Saturation field of competing exchange on a partly bond-decorated ruby lattice, J = (1, −2)

Spins 1/2 sit on the infinite ruby lattice with an extra site on each bond of one kind. Its 2D cell has twelve sites (A1 to A6, B1 to B6), and B2(1,0) is B2 shifted by (1,0) cells. Each cell's 18 bonds form two symmetry classes:
class 1, J₁ = 1: A1–A3, A1–A5, A2–A4, A2–A6, A3–A5, A4–A6 (original bonds, making triangles)
class 2, J₂ = −2: A1–B1, A1–B4, A2–B1, A2–B2, A3–B2(1,0), A3–B6, A4–B3, A4–B4(0,−1), A5–B3(1,0), A5–B5, A6–B5, A6–B6(0,−1) (making dodecagons)
H = Σ J Sᵢ·Sⱼ − h Σ Sᶻᵢ counts each bond once, with ħ = 1. Bound h*, the least h at which the fully polarized state is a ground state.

Bounds are rounded outwards (lower ones down, upper ones up). Gaps come from the printed bounds.

Let p₁, p₂ average the singlet projector Π = 1/4 − S·S by class, and n average ν = 1/2 − Sᶻ. A cell's energy exceeds the polarized state's by −6p₁ + 24p₂ + 12hn. Since 0 ≤ Πᵢⱼ ≤ νᵢ + νⱼ, and the antiferromagnetic couplings sum to 2 at A1 and 0 at B1, h* ≤ 2.

Give a magnon, or one flipped spin, the amplitudes u = 7, 10, 7, −7, −10, −7, 6, 6, −6, 5, −6, 5 on A1, A2, A3, A4, A5, A6, B1, B2, B3, B4, B5, B6, changing sign with each step along the second axis. A bond's Π is then (Δu)²/2, and by class Σ(Δu)² is 4 × 17² = 1156 and 4 × 1² + 4 × 2² + 4 × 4² = 84. So h* ≥ (1156 − 2 × 84)/(2 × 590) = 247/295 > 0.837.

This optimized state lies below the polarized one for h under its entry, by interval arithmetic.
state | h* ≥
one magnon, with Bloch phases (120°, −120°) per cell | 0.886
A search for compact bound states of two, three or four magnons found none that beats one magnon.

Spread the coefficients of −6p₁ + 24p₂ + 12hn over a cluster to make an operator W, perhaps with added terms whose weights cancel over equivalent places. If W ≥ 0, then summing its symmetry copies shows that no state lies below the polarized one, so h* ≤ h. Here is one of 12 clusters tried with tuned weights, the best trade-off of bound and simplicity in its size range:
I, A1 with two of its four neighbours and two further sites: A1, A3, A5, B5, B6
The table has the best h at which a search by Newton's method certified each, to 0.001, with the number of free weights in brackets.
cluster | sites | equal weights | tuned weights | added pair terms | added three-site terms | gap relative to 0.886 | seconds
I | 5 | 1.261 | 0.887 (2) | 0.887 (4) | 0.887 (5) | 0.11% | 0.5

At h = 0.89, number the sites of I from 1 to 5 and share out these weights evenly:
Π, class 1, total −6: −4 over 1–2, 1–3; −2 over 2–3
Π, class 2, total 24: 24 over 2–5, 3–4
ν, A sites, total 5.34: 3 over 1; 2.34 over 2, 3
ν, B sites, total 5.34: 5.34 over 4, 5
With 1 to 5 flipped spins, W's lowest levels are 0.0051, 1.2, 3.0, 5.3, 11. Interval Cholesky factorization proves W ≥ 0.0050 outside the polarized state, where it vanishes, so h* ≤ 0.89. The table's 0.887 comes from a separate certificate at that h, with the weights tuned to seven decimals.

The best upper bound is the table's entry for I with tuned weights, whose certificate isn't printed. So 0.886 ≤ h* ≤ 0.887. The two sides are only 0.001 apart.